XY ring of six spins with a uniform cavity mode

With Pauli matrices X, Y, Z, and no cut-off on the quanta, whose energy is the unit,
H = h + a†a + gV(a + a†), g = 0.4,
h = X₁ + X₂ + X₃ + X₄ + X₅ + X₆ + X₁X₂ + Y₁Y₂ + X₁X₆ + Y₁Y₆ + X₂X₃ + Y₂Y₃ + X₃X₄ + Y₃Y₄ + X₄X₅ + Y₄Y₅ + X₅X₆ + Y₅Y₆,
V = X₁ + X₂ + X₃ + X₄ + X₅ + X₆.
Enclose the lowest energy E.

Bounds are rounded outwards (lower ones down, upper ones up). Gaps come from the printed numbers.

h has the lowest level −8.1119. With |A|² = A†A, dropping |a + gV|² leaves h − 0.16V² ≥ −8.629, where
V² = 6 + 2(X₁X₂ + X₁X₃ + X₁X₄ + X₁X₅ + X₁X₆ + X₂X₃ + X₂X₄ + X₂X₅ + X₂X₆ + X₃X₄ + X₃X₅ + X₃X₆ + X₄X₅ + X₄X₆ + X₅X₆).
The bound ignores the commutators
C = [h, V] = −2i(Y₁Z₂ + Z₁Y₂ + Y₁Z₆ + Z₁Y₆ + Y₂Z₃ + Z₂Y₃ + Y₃Z₄ + Z₃Y₄ + Y₄Z₅ + Z₄Y₅ + Y₅Z₆ + Z₅Y₆),
D = [V, C] = −8(Y₁Y₂ − Z₁Z₂ + Y₁Y₆ − Z₁Z₆ + Y₂Y₃ − Z₂Z₃ + Y₃Y₄ − Z₃Z₄ + Y₄Y₅ − Z₄Z₅ + Y₅Y₆ − Z₅Z₆),
C†C = 48 + 8(X₁X₂ + Y₁Y₃ + Z₁Z₃ + Y₁Y₅ + Z₁Z₅ + X₁X₆ + X₂X₃ + Y₂Y₄ + Z₂Z₄ + Y₂Y₆ + Z₂Z₆ + X₃X₄ + Y₃Y₅ + Z₃Z₅ + X₄X₅ + Y₄Y₆ + Z₄Z₆ + X₅X₆) + 8(Y₁Z₂Y₃Z₄ + Y₁Z₂Z₃Y₄ + Z₁Y₂Y₃Z₄ + Z₁Y₂Z₃Y₄ + Y₁Y₂Z₃Z₆ + Y₁Z₂Y₃Z₆ + Z₁Y₂Z₃Y₆ + Z₁Z₂Y₃Y₆ + Y₁Z₂Y₄Z₅ + Y₁Z₂Z₄Y₅ + Z₁Y₂Y₄Z₅ + Z₁Y₂Z₄Y₅ + Y₁Z₂Y₅Z₆ + Y₁Z₂Z₅Y₆ + Z₁Y₂Y₅Z₆ + Z₁Y₂Z₅Y₆ + Y₁Y₃Z₄Z₆ + Y₁Z₃Y₄Z₆ + Z₁Y₃Z₄Y₆ + Z₁Z₃Y₄Y₆ + Y₁Y₄Z₅Z₆ + Y₁Z₄Y₅Z₆ + Z₁Y₄Z₅Y₆ + Z₁Z₄Y₅Y₆ + Y₂Z₃Y₄Z₅ + Y₂Z₃Z₄Y₅ + Z₂Y₃Y₄Z₅ + Z₂Y₃Z₄Y₅ + Y₂Z₃Y₅Z₆ + Y₂Z₃Z₅Y₆ + Z₂Y₃Y₅Z₆ + Z₂Y₃Z₅Y₆ + Y₃Z₄Y₅Z₆ + Y₃Z₄Z₅Y₆ + Z₃Y₄Y₅Z₆ + Z₃Y₄Z₅Y₆).

Eigenstates have ⟨[H, Va]⟩ = ⟨(C − V)a − gV²⟩ = 0. Adding cg times this and its adjoint turns the square into |a + g(1 − c)V − gcC|², and leaves h − g²[(1 + c²)V² − c(1 − c)D + c²C†C]. Its lowest level, a lower bound on E for any c, is at least −8.518 at c = 0.03, −8.466 at 0.05, −8.407 at 0.1, −8.446 at 0.15 and −8.584 at 0.2 (near the best of eleven values tried, 30 ms in all). For c = 0.1 the operator is
h − 0.1616V² + 0.0144D − 0.0016C†C.

The adiabatic bound works with the coordinate q = (a + a†)/2 instead. The zero-point energy of an oscillator of frequency κ gives a†a ≥ (1 − κ²)q² − (1 − κ)/2, and what is left can be minimized at each q. The lowest level of h + 0.8qV is concave in q, so it lies above its chords, and its slope is at most 4.8 in size. At q = −2.8, −2.4, …, 2.8 it is at least −8.256, −8.091, −8.034, −8.007, −8.001, −8.012, −8.044, −8.112, −8.391, −8.959, −9.565, −10.226, −11.183, −12.449, −14.165. With κ = 0.35 the worst piece is −7.747 − 1.515q + 0.8775q² − 0.325, at q ≈ 0.863, so E ≥ −8.726. A finer and wider grid gives −8.724 at κ = 0.35, and a coherent state at q = 0.7 gives E ≤ −8.323.

Ritz gives −8.203 with 1 quantum, −8.310 with 2, −8.3503 with 4 and −8.353454 with 8. From below, E ≥ x if every 64×64 pivot Fₙ = h + n − x − (n + 1)g²VFₙ₊₁⁻¹V is positive, where a completed square shows Fₙ ≥ n/2 for large n. With that and Ritz at 31 quanta, E is in [−8.3534985, −8.3534984] (0.2 s). Relative to the shift from h's level (≈ 0.242) the gaps are 114% (square), 22% (commutator) and 153% (adiabatic).

uncertified means | h | V² | D | C†C
lowest level at c = 0 | −7.62 | 6.33 | 27.15 | 75.87
at c = 0.1 | −7.72 | 5.44 | 21.69 | 75.31
Ritz state, with ⟨a†a⟩ ≈ 0.53 | −7.76 | 4.75 | 19.28 | 75.97

As g varies, with the lower bounds on the left:
g | square | commutator (c) | adiabatic (κ) | E | coherent state
0.1 | −8.128 | −8.119 (0.1) | −8.151 (0.94) | [−8.116, −8.115] | −8.112
0.2 | −8.182 | −8.144 (0.1) | −8.247 (0.75) | [−8.128, −8.127] | −8.115
0.3 | −8.309 | −8.201 (0.1) | −8.447 (0.5) | [−8.154, −8.153] | −8.120
0.4 | −8.629 | −8.407 (0.1) | −8.724 (0.35) | [−8.354, −8.353] | −8.323
0.6 | −13.511 | −13.368 (0.05) | −13.813 (0) | [−13.321, −13.320] | −13.310
0.8 | −23.337 | −23.262 (0.03) | −23.737 (0) | [−23.239, −23.238] | −23.235